A Delsarte–Yudin test of an eigenspace embedding of the Petersen graph as a ground state of 1/(r² + 1)² on S⁴

N = 10 classical particles lie on the unit sphere in ℝ⁵, and r is the chord between two. The energy E sums 1/(r² + 1)² over all 45 pairs, and E₀ is its minimum. The candidate is the vertices of the Petersen graph, which is distance-regular with intersection array {3, 2; 1, 1}, projected on the eigenspace 1 of its adjacency matrix and normalized.

Bounds are rounded outwards (lower ones down, upper ones up). Unlike other decimals, differences from a bound (also as percentages) use its printed value.

A vertex has 3, 6 others at graph distances 1, 2. The eigenvalue equation for the inner products t_i at distance i reads 3t₁ = 1, 1 + 2t₂ = t₁, so they are 1/3, −1/3. Their squares sum to 2 over all vertices, which confirms the dimension 10/2 = 5.

With t = x·y = 1 − r²/2, a pair has f(t) = 1/(3 − 2t)². The zonal polynomials of S⁴ are P₁ = t, P₂ = (5t² − 1)/4, P₃ = (7t³ − 3t)/4, … Decimals are calculated from unrounded values, and then rounded.
t | partners n | f | P₂ | P₃
−1/3 | 6 | 9/121 | −1/9 | 5/27
1/3 | 3 | 9/49 | −1/9 | −5/27
So E/N = ½ Σ n f = 5913/11858. The candidate's structure factors S_k = 1 + Σ n P_k are S₁ = 0, S₂ = 0, S₃ = 14/9, so it's a 2-design. Any configuration's S_k are sums of squares, and for h = Σ c_k P_k,
2E/N = 10c₀ − h(1) + Σ n (f − h) + Σ_(k≥1) c_k S_k.
A bound needs h ≤ f and c₁, c₂, … ≥ 0.

Interpolating f at its own −1/3, −1/3, 1/3, 1/3 gives Newton coefficients 9/121, 108/1331, 8100/65219, 69984/456533, and h = 0.14461 + 0.2126 P₁ + 0.14024 P₂ + 0.087597 P₃. It proves E₀/N ≥ 0.4305, and misses the candidate by (c₃S₃)/2 ≈ 0.068.

In an ideal 2-design, the 9 partners would have Σt = −1, Σt² = 1. Radau quadrature puts them at −1 and the root of t, with weights 1, 8. The divided differences of f at −1, 0, 0 are
order 0: 1/25, 1/9, 1/9
order 1: 16/225, 4/27
order 2: 52/675
Newton's products expand as
t + 1 = 1 + P₁
(t + 1)t = 1/5 + P₁ + (4/5) P₂
So h = 427/3375 + (4/27) P₁ + (208/3375) P₂. The slack f − h = (4/675)(t + 1)t²(27 − 13t)/(3/2 − t)² is nonnegative on [−1, 1). Hence E₀/N ≥ (10c₀ − h(1))/2 = (10 × 427/3375 − 227/675)/2, and
0.4644 ≤ E₀/N ≤ 0.4987.

These bounds differ by 0.0343, which is 17% of the 0.200 saved over random positions. Of the slack, 35.9% comes from t = −1/3 and 64.1% from t = 1/3. The candidate is not a ground state: numerical descent reaches a verified E/N ≤ 0.4645, which is below the candidate's E/N by 0.0342, or over 99% of the gap. So 0.4644 ≤ E₀/N ≤ 0.4645.

Lower degrees give 0.433 (degree 1, contacts at −0.111).